Bound states of a waveguide link with two leads

· · · ← A → · ·
· · · · B · · ·
· · · C D · · ·
E · · · F · · ·
G · H I J K L ·
M N O · P Q R S
· · · · T · · ·

The lettered columns are 2, 2, 2, 2, 1, 2, 1 and 1 wide, and the rows, from the top, 2, 2, 2, 2, 1, 2 and 2 high. Each arrow continues its row or column to infinity. With hard walls, bound the eigenvalues λₙ of −∇² below the continuum.

Bounds are rounded outwards (lower ones down, upper ones up). Gaps and binding energies come from the printed numbers.

The leads are 2 wide, so the continuum's edge is π²/4 = 2.467401. Hersch's method gives each shared border its own number p, and adds p∫ψ² over that border to the energy on one side and −p∫ψ² on the other, which changes nothing in total. Each piece then separates into intervals with these Robin coefficients at their ends (∞ at walls), and λ₁ is at least the lowest piece's level. The table gives each interval's two coefficients and its ground state, with rounded constants and coordinates measured within the piece, and adds up the exact levels, each rounded down.

piece | x ends: ground state | y ends: ground state | level ≥
A | (0.96, 0.96): cos(1.28x − 0.64) | (−0.57, ∞): sinh(0.329(2−y)) | 1.648 − 0.108 = 1.540
B | (∞, ∞): sin(πx) | (−2.88, 0.57): cosh(2.88(2−y) + 0.20) | 9.869 − 8.295 = 1.574
C | (∞, −1): sinh(0.958x) | (∞, ∞): sin(πy/2) | −0.917 + 2.467 = 1.550
D | (1, ∞): sin(2.03(1−x)) | (−1.6, 2.88): sinh(1.60(2−y) + 0.63) | 4.115 − 2.556 = 1.559
E | (∞, ∞): sin(πx/2) | (−1, ∞): sinh(0.958(2−y)) | 2.467 − 0.917 = 1.550
F | (∞, ∞): sin(πx) | (−2.88, 1.6): cosh(2.88(2−y) + 0.63) | 9.869 − 8.295 = 1.574
G | (∞, ∞): sin(πx/2) | (−0.96, 1): sinh(0.953(1−y) + 1.9) | 2.467 − 0.909 = 1.558
H | (∞, −1.24): sinh(1.22x) | (0.31, ∞): sin(1.75(1−y)) | −1.492 + 3.050 = 1.558
I | (1.24, −2.88): cosh(2.88x + 0.46) | (∞, ∞): sin(πy) | −8.295 + 9.869 = 1.574
J | (2.88, −0.49): sin(0.732x + 0.25) | (−0.23, 2.88): sin(1.01(1−y) + 0.34) | 0.535 + 1.019 = 1.554
K | (0.49, 0.46): cos(0.639x − 0.65) | (−0.59, ∞): sin(1.06(1−y)) | 0.408 + 1.133 = 1.541
L | (−0.46, ∞): sin(1.21(1−x)) | (−0.97, ∞): sin(0.299(1−y)) | 1.455 + 0.089 = 1.544
M | (∞, −0.32): sin(0.501x) | (∞, 0.96): sin(1.14y) | 0.251 + 1.290 = 1.541
N | (0.32, −0.94): cosh(0.960x + 0.35) | (∞, ∞): sin(πy/2) | −0.923 + 2.467 = 1.544
O | (0.94, ∞): sin(1.13(2−x)) | (∞, −0.31): sin(0.514y) | 1.281 + 0.264 = 1.545
P | (∞, −0.67): sin(0.963x) | (2.88, 0.23): sin(0.792y + 0.27) | 0.927 + 0.627 = 1.554
Q | (0.67, 0.42): cos(0.672x − 0.78) | (∞, 0.59): sin(1.04y) | 0.450 + 1.087 = 1.537
R | (−0.42, 1.29): sin(0.503(1−x) + 0.37) | (∞, 0.97): sin(1.14y) | 0.253 + 1.295 = 1.548
S | (−1.29, ∞): sinh(0.960(1−x)) | (∞, ∞): sin(πy/2) | −0.923 + 2.467 = 1.544
T | (∞, ∞): sin(πx) | (∞, −2.88): sinh(2.88y) | 9.869 − 8.295 = 1.574

The leads at A, with p = −0.96, have π²/4 − 0.96² ≥ 1.545. So λ₁ ≥ 1.537.

Cutting off a lead 1.5 widths down with a Robin wall of coefficient κ leaves a tail that costs at least its threshold minus κ². So λₙ is at least the smaller of that and the cut region's n-th level, which finite elements bound by Lehmann–Goerisch. The same functions, with tails that decay at the rate κ, give upper bounds. Binding is the edge minus the upper bound.

n | κ | lower | upper | binding/edge | gap/binding
1 | 0.9394 | 1.58462 | 1.58464 | 35.8% | 0.0023%
2 | 0.4433 | 2.27077 | 2.27082 | 7.97% | 0.025%
3 | 0.1992 | 2.42767 | 2.42771 | 1.61% | 0.10%

Neumann cuts at the arrows' tails leave level 4 at or above 2.588, so exactly three levels lie below the edge. The maps give the trial probabilities in percent (uncertified), with the sign of ψ, or ± where both signs matter.

n = 1, with under 1% in the leads:
 ·  ·  ·  · <1  ·  ·  ·
 ·  ·  ·  · <1  ·  ·  ·
 ·  ·  · <1 <1  ·  ·  ·
<1  ·  ·  · <1  ·  ·  ·
<1  · <1 <1  2 14  2  ·
<1 <1 <1  ·  7 60 14  1
 ·  ·  ·  · <1  ·  ·  ·

n = 2, with under 1% in the leads:
  ·   ·   ·   ·  <1   ·   ·   ·
  ·   ·   ·   ·  <1   ·   ·   ·
  ·   ·   ·  <1  <1   ·   ·   ·
 +3   ·   ·   ·  <1   ·   ·   ·
+11   ·  +2  <1  <1  <1  <1   ·
+38 +30 +16   ·  <1  <1  <1  <1
  ·   ·   ·   ·  <1   ·   ·   ·

n = 3, with 82% in the leads:
  ·   ·   ·   · +18   ·   ·   ·
  ·   ·   ·   ·  <1   ·   ·   ·
  ·   ·   ·  <1  <1   ·   ·   ·
 <1   ·   ·   ·  <1   ·   ·   ·
 <1   ·  <1  <1  <1  <1  <1   ·
 <1  <1  <1   ·  <1  <1  <1  <1
  ·   ·   ·   ·  <1   ·   ·   ·